Blume–Capel model on the stacked kagome lattice, with J₁, J₁′, h and D

The infinite stacked kagome lattice consists of the integer points (x, y, z) with x and y not both even, with metric R² = x² + xy + y² + z². Each site has a spin S = 0 or ±1, and H = Σ J SᵢSⱼ + Σ D Sᵢ² − Σ h Sᵢ, counting each pair once, with couplings labelled by symmetry class.

class | R² | example | pairs per site
1 | 1 | (1,0,0) to (0,1,0), Δz = 0 | 2
1′ | 1 | (1,0,0) to (1,0,1), Δz = ±1 | 1

Bound the ground-state energy per site, E₀, for (J₁, J₁′, h, D) = (3, 3, 17, 2), (5, 5, 21, 6) and (3, 3, 16, 1).

With spatial averages M = ⟨S⟩, Q = ⟨S²⟩ and C = ⟨SᵢSⱼ⟩, the energy per site is E = 2J₁C₁ + J₁′C₁′ − hM + DQ. An inequality that holds in every state of a small cluster can be averaged over all the cluster's symmetry images. That makes it a linear constraint on these moments in any configuration, periodic or not. Below, a, b, c, … are the values on a cluster's sites, in order, and brackets give the classes of their pairs. Each step adds a constraint that the last optimum violates, and minimizes E again. The steps were picked from a wider search, with the final certificate known.

For (3, 3, 17, 2), E = −17M + 2Q + 6C₁ + 3C₁′. Term by term, E ≥ −26 at the moments (M, Q, C₁, C₁′) = (1, 0, −1, −1).
On the site a (1,0,0), the integer N = a has ⟨N⟩ = M and ⟨N²⟩ = Q, so N(N−1) ≥ 0 gives L₁ = −M + Q ≥ 0. It was −1 at the last optimum; now linear programming gives E ≥ −24 at (1, 1, −1, −1).
On (1,0,0), (0,1,0) [in class 1], (a+b−1)(a+b−2) ≥ 0 gives L₂ = 1 − 3M + Q + C₁ ≥ 0. It was −2; now E ≥ −38/3 at (1/3, 1, −1, −1).
On the sites of L₂, (a+b)(a+b−1) ≥ 0 gives L₃ = −M + Q + C₁ ≥ 0. It was −1/3; now E ≥ −25/2 at (1/2, 1, −1/2, −1).
On (1,0,0), (1,0,1) [in class 1′], (a+b−1)(a+b−2) ≥ 0 gives L₄ = 1 − 3M + Q + C₁′ ≥ 0. It was −1/2; now E ≥ −11 at (1/2, 1, −1/2, −1/2).
On the sites of L₂, −a − b + ab ≥ −1 in all 3² states, so L₅ = 1 − 2M + C₁ ≥ 0. It was −1/2; now E ≥ −35/4 at (1/4, 3/4, −1/2, −1).
On the sites of L₄, −a − b + ab ≥ −1 in all 3² states, so L₆ = 1 − 2M + C₁′ ≥ 0. It was −1/2; now E ≥ −15/2 at (1/2, 1/2, 0, 0).
On the equilateral triangle a (1,0,0), b (0,1,0), c (1,1,0) [all pairs in class 1], (a+b+c−1)(a+b+c−2) ≥ 0 gives L₇ = 2 − 9M + 3Q + 6C₁ ≥ 0. It was −1; now E ≥ −7 at (2/3, 2/3, 1/3, 1/3).
The certificate is E + 7 = (1/2)L₁ + 3L₅ + 3L₆ + (1/2)L₇, in which no term is negative. From above, a search of periodic cells suggests S = 0 at (1,0,0), (1,1,1); otherwise S = +1, with periods (2,0,0), (0,2,0), (0,0,2) (6-site cell). Per cell SᵢSⱼ sums to 4 over 12 and 2 over 6 pairs, which matches the optimum, so E₀ = −7.
Relative to the ordering energy (a uniformly random configuration’s energy minus this one’s), 4/3 + 7 = 25/3, the gap went 228%, 204%, 68%, 66%, 48%, 21%, 6.0%, 0, and dropping one constraint reopens it to 6.7% (L₅), 20% (L₆) or 6.0% (L₇). Dropping just L₁ costs nothing. For general couplings the multipliers are (h + D − 4J₁ − 2J₁′)/2 on L₁, h − 2J₁ − 2J₁′ − D on L₅, J₁′ on L₆ and (4J₁ + 2J₁′ − h + D)/6 on L₇. Varying h alone, the proof holds for 16 ≤ h ≤ 20. Below 16 the structure is beaten by S = −1 at (0,1,0), (1,0,1); otherwise S = +1, with periods (2,0,0), (0,2,0), (0,0,2) (6-site cell), with moments (1/3, 1, −1/3, −1/3). Above 20 it is beaten by S = +1 everywhere, with moments (1, 1, 1, 1).

For (5, 5, 21, 6), E = −21M + 6Q + 10C₁ + 5C₁′. With L₁ to L₇, E ≥ −23/3 at (0, 2/3, −2/3, −1).
On the sites of L₄, (a+b)(a+b−1) ≥ 0 gives L₈ = −M + Q + C₁′ ≥ 0. It was −1/3; now E ≥ −22/3 at (0, 1, −5/6, −1).
On the sites of L₇, (a+b+c)(a+b+c−1) ≥ 0 gives L₉ = −M + Q + 2C₁ ≥ 0. It was −2/3; now E ≥ −19/3 at (1/3, 2/3, −1/6, −1/3).
The certificate is E + 19/3 = 4L₆ + (7/6)L₇ + L₈ + (3/2)L₉. Take S = −1 at (0,1,0); S = 0 at (1,0,1), (1,1,1); otherwise S = +1, with periods (2,0,0), (0,2,0), (0,0,2) (6-site cell). Per cell SᵢSⱼ sums to −2 over 12 and −2 over 6 pairs, which matches the optimum, so E₀ = −19/3.
Relative to the ordering energy, 4 + 19/3 = 31/3, the gap went 13%, 9.7%, 0, and dropping one constraint reopens it to 13% (L₆), 11% (L₇), 3.2% (L₈) or 9.7% (L₉). As M = 1/3 − (1/6)L₇ + (1/2)L₉, any configuration within ε of E₀ has 1/3 − (1/7)ε ≤ M ≤ 1/3 + (1/3)ε.

For (3, 3, 16, 1), E = −16M + Q + 6C₁ + 3C₁′. With L₁ to L₉, E ≥ −22/3 at (1/3, 1, −1/3, −1/3).
The certificate is E + 22/3 = 4L₅ + 3L₆ + (1/6)L₇ + (1/2)L₉. Take S = −1 at (0,1,0), (1,0,1); otherwise S = +1, with periods (2,0,0), (0,2,0), (0,0,2) (6-site cell). Per cell SᵢSⱼ sums to −4 over 12 and −2 over 6 pairs, which matches the optimum, so E₀ = −22/3.
Relative to the ordering energy, 2/3 + 22/3 = 8, dropping one constraint reopens the gap to 5.6% (L₅), 15% (L₆) or 2.1% (L₇). Dropping just L₉ costs nothing. For general couplings the multipliers are 2J₁ − 2D on L₅, J₁′ on L₆, (h + 3D − 4J₁ − 2J₁′)/6 on L₇ and (4J₁ + 2J₁′ − h − D)/2 on L₉. Varying h alone, the proof holds for 15 ≤ h ≤ 17. Above 17 the structure is beaten by S = 0 at (1,0,0), (1,1,1); otherwise S = +1, with periods (2,0,0), (0,2,0), (0,0,2) (6-site cell), with moments (2/3, 2/3, 1/3, 1/3).

The searches whose results were kept took 0.3 s.